23 + 6 unequal charges on the sphere S² with the long-range repulsion −r

29 classical particles lie on the unit sphere in ℝ³: 23 of kind A with charge q = 1 and 6 of kind B with charge q = 10. A pair at chord distance r has the energy qq′ times −r. Enclose the lowest total energy E₀.

Bounds are rounded outwards (lower ones down, upper ones up). Unless stated otherwise, gaps come from the printed bounds.

With t = x·y = 1 − r²/2, two unit charges have f(t) = −(2 − 2t)^(1/2). The zonal polynomials of S² are P₁ = t, P₂ = (3t² − 1)/2, P₃ = (5t³ − 3t)/2, P₄ = (35t⁴ − 30t² + 3)/8, … By the addition theorem, Σ_ij z_i z_j P_k(t_ij) ≥ 0 for any weights z.

First take z = q. Then any h = Σ c_k P_k ≤ f with c₁, c₂, … ≥ 0 gives E₀ ≥ [6889c₀ − 623h(1)]/2, as Σq = 83 and Σq² = 623. That is the Delsarte–Yudin problem for M = 6889/623 ≈ 11.058 equal particles. If their low multipoles vanished, a particle's partners would have Σ t^j = M⟨t^j⟩ − 1, with the uniform average ⟨t^j⟩, that is −1, 2.6859, −1, 1.2116, −1, … The best h of degree m touches f at the nodes t of their Gauss or Radau rule, with weights w, and proves 311.5 Σ w f. The table uses the unrounded t and w.
m | t (w) | f(t) | lower bound
1 | −0.099 (10.06) | −1.483 | −4646
2 | −1 (2.42), 0.186 (7.64) | −2.000, −1.276 | −4543.4
3 | −0.651 (4.61), 0.367 (5.45) | −1.817, −1.125 | −4518.5
4 | −1 (0.83), −0.486 (4.43), 0.412 (4.81) | −2.000, −1.724, −1.085 | −4515.6

A single h touches f at the same t for all pairs, whatever their charges. Instead give pairs of the kinds a and b their own h_ab = c_ab + Σ G_k[a, b] P_k ≤ f. If the matrices G_k are positive semidefinite, each multipole term T_k = ½ Σ_ij q_i q_j G_k[a_i, a_j] P_k(t_ij) is nonnegative, and E is a constant plus Σ_pairs qq′(f − h_ab) + Σ T_k. A certificate of degree 4, checked in interval arithmetic, is
h_AA = −1.343407 + 0.79038 P₁ + 0.17506 P₂ + 0.07585 P₃ + 0.03457 P₄
h_AB = −1.344797 + 0.76985 P₁ + 0.14847 P₂ + 0.04331 P₃ + 0.00948 P₄
h_BB = −1.352689 + 0.74986 P₁ + 0.12592 P₂ + 0.02641 P₃ + 0.0026 P₄
The G_k pass an exact positivity test, with determinants 5.3×10⁻⁶, 2.1×10⁻⁷, 0.00013, 1.2×10⁻⁸. The constant is qq′c_ab for each pair, less ½q² Σ_k G_k[a, a] for each particle:
E₀ ≥ 253 × (−1.343407) + 1380 × (−1.344797) + 1500 × (−1.352689) − 11.5 × 1.07586 − 300 × 0.90479 = −4508.544721.

Semidefinite programs give the best certificates. The middle columns are the dual optimum's nearest shell with at least 0.05 partners, as t (partners), and are uncertified.
degree | A around A | A around B | B around B | lower bound | seconds
1 | 0.072 (22) | −0.046 (23) | −0.178 (5) | −4643 | 0.04
2 | 0.43 (18.81) | 0.258 (16.42) | 0.057 (4.01) | −4539.5 | 0.06
4 | 0.788 (11.82) | 0.457 (9.83) | 0.192 (3.23) | −4508.54 | 0.1
6 | 0.853 (9.1) | 0.507 (7.76) | 0.197 (3.32) | −4506.04 | 0.2
9 | 0.907 (6.27) | 0.525 (5.73) | 0.217 (3.34) | −4504.868 | 0.2
15 | 0.93 (4.2) | 0.547 (4.78) | 0.22 (3.35) | −4504.643 | 0.4
24 | 0.93 (4.19) | 0.549 (4.71) | 0.22 (3.35) | −4504.640 | 0.9

The best of 800 numerical descents (point group C1) has its nearest pairs in these ranges (up to four in a row).
pairs | t (partners) | energy of all such pairs
A around A | 0.97 to −0.5 (21.74), −0.62 to −0.66 (0.26) | −262.801
A around B | 0.63 to 0.2 (8.67), 0.08 to −0.17 (2.5), −0.25 to −0.3 (0.67), −0.37 to −0.94 (11.17) | −2030.217
B around B | 0.23 to 0.21 (3), −0.43 to −0.45 (1), −0.84 (1) | −2211.242
So −4504.640 ≤ E₀ ≤ −4504.260. Relative to the correlation energy (the 326.9 saved over random positions), the gap is 3.5% with a single h of degree 4, and with matrices 42% at degree 1, 11% at 2, 1.3% at 4, 0.54% at 6, 0.19% at 9, 0.12% at 15 and 0.12% at 24.

From unrounded values, the last gap comes from f − h on BB pairs (31%), f − h on AA pairs (15%), f − h on AB pairs (13%), T₇ (12%) and other terms, each no larger (29% in all). In the degree-24 certificate, the top eigenvectors of G₁, G₂, …, times the charges, weight a B 9.67, 8.16, 5.53, 2.12, −0.47, −1.91, −1.64 times as much as an A, against the charge ratio 10.